An infinite flat honeycomb sheet of BBi, with a cell of 7.2 bohr and model ions

The sheet has two axes of 7.2 bohr at 120°, and each cell holds B at (1/3, 2/3, 0) and Bi at (2/3, 1/3, 0), given as two fractions of those axes and a height z in bohr. The atoms are clamped model ions, with Z = 3, r_c = 0.9 for B, and Z = 5, r_c = 1.1 for Bi. They repel as point charges, and attract an electron by −Z[erf(2r/r_c + 2) + erf(2r/r_c − 2)]/2r. Electrons, N = 8 per cell, move in all of three-dimensional space with kinetic energy p²/2 and repulsion 1/r (atomic units). Bound the ground-state energy per cell, e, in the limit of large periodic supercells.

Bounds are rounded outwards (lower ones down, upper ones up). Gaps and percentages come from the printed numbers.

From below. Replace the repulsion by erf(r/s)/r with s = 1.8, which is smaller and has a positive Fourier transform. Its energy then lies above its tangent at any reference charge (Onsager). Neutralize each ion by Gaussian clouds ∝ exp(−r²/w²), with the charges B 1.7 (w = 1.7) + 1.3 (w = 2.3); Bi 2.8 (w = 2.2) + 2.2 (w = 2.1). The electrons become independent, and a cloud of charge q adds q erf(r/√(w² + s²))/r to its ion's potential, which makes it short-ranged:

r | 0.5 | 1 | 2 | 3 | 5
B | 0.64 | −0.65 | −0.43 | −0.11 | −0.0055
Bi | 1.4 | −0.065 | −0.76 | −0.22 | −0.012

The constants per cell are −N/(s√π) = −2.508 for the electrons' self-energy, −5.521 for the clouds', and 1.001 from the leftover repulsions Σqq′ erfc(d/√(w² + w′² + s²))/d between sites at distance d. They come from these pairs, at unrounded d:

pair | d | number per cell | energy
B–Bi | 4.157 | 3 | 0.945
B–B | 7.200 | 3 | 0.010
Bi–Bi | 7.200 | 3 | 0.042
B–Bi | 8.314 | 3 | 0.004
others | – | – | 8×10⁻⁵

Neumann walls can only lower the levels, so cut space at a centred slab of thickness 12. Outside it the potential exceeds −0.0032, so nothing there lies below the Fermi level, −0.0949. Each screened ion's potential is negative from the walls on, so adding its mirror images lowers the potential inside and makes it periodic. Those bands are certified with 1383 cosine and plane waves, where a Schur complement for the others costs 0.00089, and on 121 k-points, where concavity in k costs 0.011. With both allowances they sum to at least −2.400, and the occupied ones, with all but the farthest waves' part of that complement, are:

band | parity | near k = 0 | sampled range | electrons | energy
1 | even in z | −0.555 | −0.555 to −0.441 | 2 | −0.996
2 | even in z | −0.154 | −0.415 to −0.154 | 2 | −0.671
3 | even in z | −0.154 | −0.282 to −0.154 | 2 | −0.441
4 | odd in z | −0.194 | −0.194 to −0.095 | 2 | −0.280
The energies total −2.388. Concavity, the farthest waves and rounding take off another 0.012.

From above. Take Bloch orbitals that vanish on the walls (1286 waves, periodic parts frozen around each of 36 k-points). Confining the electric field to the slab can only raise its energy (Thomson), which bounds the electrostatics by an Ewald sum over mirror images, whose cores only repel. The freezing damps exchange at separation r by no more than a factor 1 − (r/20)², and what lies beyond is negative and dropped.

trial state | kinetic | ions and Hartree ≤ | exchange ≤ | e ≤ | time
unpolarized | 2.814 | −8.272 | −2.010 | −7.46 | 10 s

The lower bound depends on the clouds as follows, each with its own s. The sums list the three constants in the order above, and gaps are relative to the trial state's exchange energy.

clouds | s | constants + bands | e ≥ | gap to −7.46, over 2.010 | time
points (w = 0) | 2.6 | −1.736 − 7.378 + 0.258 − 1.725 | −10.59 | 156% | 2 s
B 3 (w = 2); Bi 5 (w = 2.2) | 1.8 | −2.508 − 5.439 + 1.043 − 2.526 | −9.43 | 98% | 2 s
B 1.7 (w = 1.7) + 1.3 (w = 2.3); Bi 2.8 (w = 2.2) + 2.2 (w = 2.1) | 1.8 | −2.508 − 5.521 + 1.001 − 2.400 | −9.43 | 98% | 2 s

At fixed clouds, s trades two losses, measured here in the best trial state: the dropped repulsion erfc(r/s)/r, mirror images included, and the energy of the density's fluctuations about its mean.

s | dropped repulsion | fluctuations | constants + bands | e ≥
0.81 | 0.171 | 3.71 | −5.572 − 6.237 + 0.595 − 0.541 | −11.76
1.3 | 0.451 | 1.79 | −3.472 − 5.918 + 0.752 − 1.159 | −9.80
1.8 | 0.883 | 1.01 | −2.508 − 5.521 + 1.001 − 2.400 | −9.43
2.2 | 1.33 | 0.694 | −2.052 − 5.186 + 1.270 − 3.626 | −9.60
2.7 | 1.99 | 0.465 | −1.672 − 4.774 + 1.697 − 5.360 | −10.11

The walls can also be moved in. The spreads are the electrons' uncertified rms z.

slab | potential outside ≥ | e ≥ (Neumann) | spread | e ≤ (Dirichlet) | spread
7 | −0.18 | −9.63 | some at the floor | −7.18 | 1.29
10 | −0.018 | −9.45 | 1.52 | −7.44 | 1.48
12 | −0.0032 | −9.43 | 1.50 | −7.46 | 1.52

So −9.43 ≤ e ≤ −7.46, a gap of 0.246 per electron. Per cell it is 98% of the trial exchange energy and 26% of the upper bound's size. Narrowing the slab to 7 costs 0.20 below and 0.28 above, and there the proved floor outside, which is not sharp, limits the Fermi level. At s = 1.8 the two losses make up 44.8% and 51.3% of the gap, and the band sum's allowances 0.6%, which leaves 3.3% for the rest.